Contact forces on a line: energy bounds for ABCD with masses 6 : 2 : 6 : 1

Particles on a continuous line, at zero total momentum, have H = Σpᵢ²/2mᵢ − Σgᵢⱼ δ(xᵢ − xⱼ), with ħ = 1, masses m_A = 6, m_B = 2, m_C = 6 and m_D = 1, and couplings g_AB = 2, g_AC = 4, g_AD = 1, g_BC = 2, g_BD = 3 and g_CD = 4. Bound the bottom E of the spectrum of ABCD, and test its stability.

Bounds given as decimals are rounded outwards (lower ones down, upper ones up), and decimal values of ε down. Percentages come from the printed numbers.

Pairs. If the kinetic energy is shared out as Σaᵢⱼpᵢⱼ², with pᵢⱼ conjugate to xᵢ − xⱼ, each attractive pair contributes at least −g²/4a. With μ the reduced mass, the naive a = 1/(6μ) drops the pairs' overall motion, and Hall and Post's a = (mᵢ + mⱼ)/(2μΣm) does not. Their optimized version also mixes spectators' momenta into each pᵢⱼ (particles are numbered alphabetically). Percentages are gaps to the best upper bound, relative to its size.
The attractive pairs AB, AC, AD, BC, BD and CD get a = (1/9, 1/18, 7/36, 1/9, 1/4, 7/36) and E ≥ −9 − 72 − 9/7 − 9 − 9 − 144/7 = −846/7 (120%), or a = (8/45, 2/15, 49/180, 8/45, 3/20, 49/180) and E ≥ −45/8 − 30 − 45/49 − 45/8 − 15 − 720/49 ≥ −71.87 (31%). With p₁₂ = (p₁ − p₂)/2 + (31/90)p₃ + (1/5)p₄, p₁₃ = (p₁ − p₃)/2 − (1/54)p₂ − (5/54)p₄, p₁₄ = (p₁ − p₄)/2 + (22/71)p₂ + (55/142)p₃, p₂₃ = (p₂ − p₃)/2 − (63/178)p₁ − (41/178)p₄, p₂₄ = (p₂ − p₄)/2 + (13/89)p₁ + (12/89)p₃ and p₃₄ = (p₃ − p₄)/2 + (115/274)p₁ + (89/274)p₂, the shares can be a = (0.14140, 0.15674, 0.089456, 0.14405, 0.30618, 0.35006), rounded down, and E ≥ −61.11 (11%).

Orderings. Cut space into the orderings of the particles, and split each contact's g into shares y and y′ for the two orderings that meet there. In one ordering, give the particles numbers u that step up by y from left to right. Completing the squares |∂ᵢΨ + 2mᵢuᵢΨ|², with Σmu shifted to 0, absorbs those shares and leaves the energy ε = −2[Σmu² − (Σmu)²/Σm], so E ≥ min ε. One choice is y = g/2. Another is Barta's, 2mᵢuᵢ = −∂ᵢ ln ψ for ψ = exp(−Σκᵢⱼ|xᵢ − xⱼ|) with κ = μg, and then ε is ψ's local energy. Mirror images are counted together.
Here κ = 3 (AB), 12 (AC), 6/7 (AD), 3 (BC), 2 (BD) and 24/7 (CD).
ordering | ε for y = g/2 | 2mu from ψ | its ε
ABCD | −204/5 | −111/7, −2, 81/7, 44/7 | −5181/98
ABDC | −636/5 | −111/7, −2, −4/7, 129/7 | −4941/98
ACBD | −57 | −111/7, 39/7, 4, 44/7 | −4635/98
ACDB | −519/5 | −111/7, 39/7, 16/7, 8 | −4131/98
ADBC | −57 | −111/7, −32/7, 2, 129/7 | −5949/98
ADCB | −57 | −111/7, −32/7, 87/7, 8 | −5907/98
BACD | −868/15 | −8, −69/7, 81/7, 44/7 | −5391/98
BADC | −276/5 | −8, −69/7, −4/7, 129/7 | −5151/98
BCAD | −131/3 | −8, −87/7, 99/7, 44/7 | −6399/98
BDAC | −57 | −8, −16/7, −57/7, 129/7 | −5139/98
CABD | −57 | −129/7, 57/7, 4, 44/7 | −5643/98
CBAD | −141/5 | −129/7, −2, 99/7, 44/7 | −6441/98
Halving is limited by ABDC, where u = (0, 1, 5/2, 9/2) and E ≥ −2[519/4 − (63/2)²/15] = −636/5 (132%). Barta's choice is limited by CBAD, and gives E ≥ −6441/98 (20%).

Best shares. Maximizing min ε, with y + y′ ≥ g at each contact, is a convex problem, whose solution is rounded here. The last column compares its multipliers with the orderings' probabilities in the best one-term trial state, each rounded so that they add up to 1.
ordering | y | ε | probability
ABCD | 0.974, 1.354, 2.277 | −55.10 | 0.074 / 0.077
ABDC | 0.772, 0.484, 1.723 | −55.05 | 0.025 / 0.026
ACBD | 1.937, 0.646, 2.173 | −55.07 | 0.118 / 0.126
ACDB | 1.89, 1.115, 0.827 | −55.08 | 0.083 / 0.095
ADBC | −0.728, 2.516, 0.973 | −55.08 | 0.024 / 0.024
ADCB | −0.609, 2.885, 1.027 | −55.05 | 0.053 / 0.052
BACD | 1.026, 1.921, 1.979 | −55.07 | 0.158 / 0.152
BADC | 1.228, 0.376, 2.021 | −55.09 | 0.050 / 0.052
BCAD | 0.916, 2.079, 1.609 | −55.05 | 0.153 / 0.137
BDAC | 1.034, 0.624, 2.11 | −55.07 | 0.080 / 0.085
CABD | 2.063, 0.566, 1.966 | −55.06 | 0.115 / 0.112
CBAD | 1.084, 1.434, 1.728 | −55.09 | 0.067 / 0.062
So E ≥ −55.10, and with six decimals in y, E ≥ −55.07 (0.25%, 0.08 s).

Upper bounds. The state exp(−Σ c × gap between neighbours) is continuous if each rate c depends only on the two groups that the gap separates, and an ordering then has weight Π1/c, as does its mirror image.
Barta's ψ has c = 111/7 (A|BCD), 8 (B|ACD), 129/7 (C|ABD), 44/7 (D|ABC), 125/7 (AB|CD), 72/7 (AC|BD) and 143/7 (AD|BC), and the weighted mean of its ε gives E ≤ −54.68. Rates (16, 8.1, 18, 6.1, 18, 11, 20) give −54.79, and a sum of six such terms gives −54.93 (8.4 s).

Result. The same method bounds the fragments, whose energies are the break-up thresholds. For the whole cluster, −55.07 ≤ E ≤ −54.93. The thresholds obey E(ABC) ≥ −35.02, E(ACD) ≥ −34.36, E(BD) + E(AC) ≥ −27.00 and E(BCD) ≥ −17.27, and the rest are no lower than the last, so ABCD is stable by at least 19.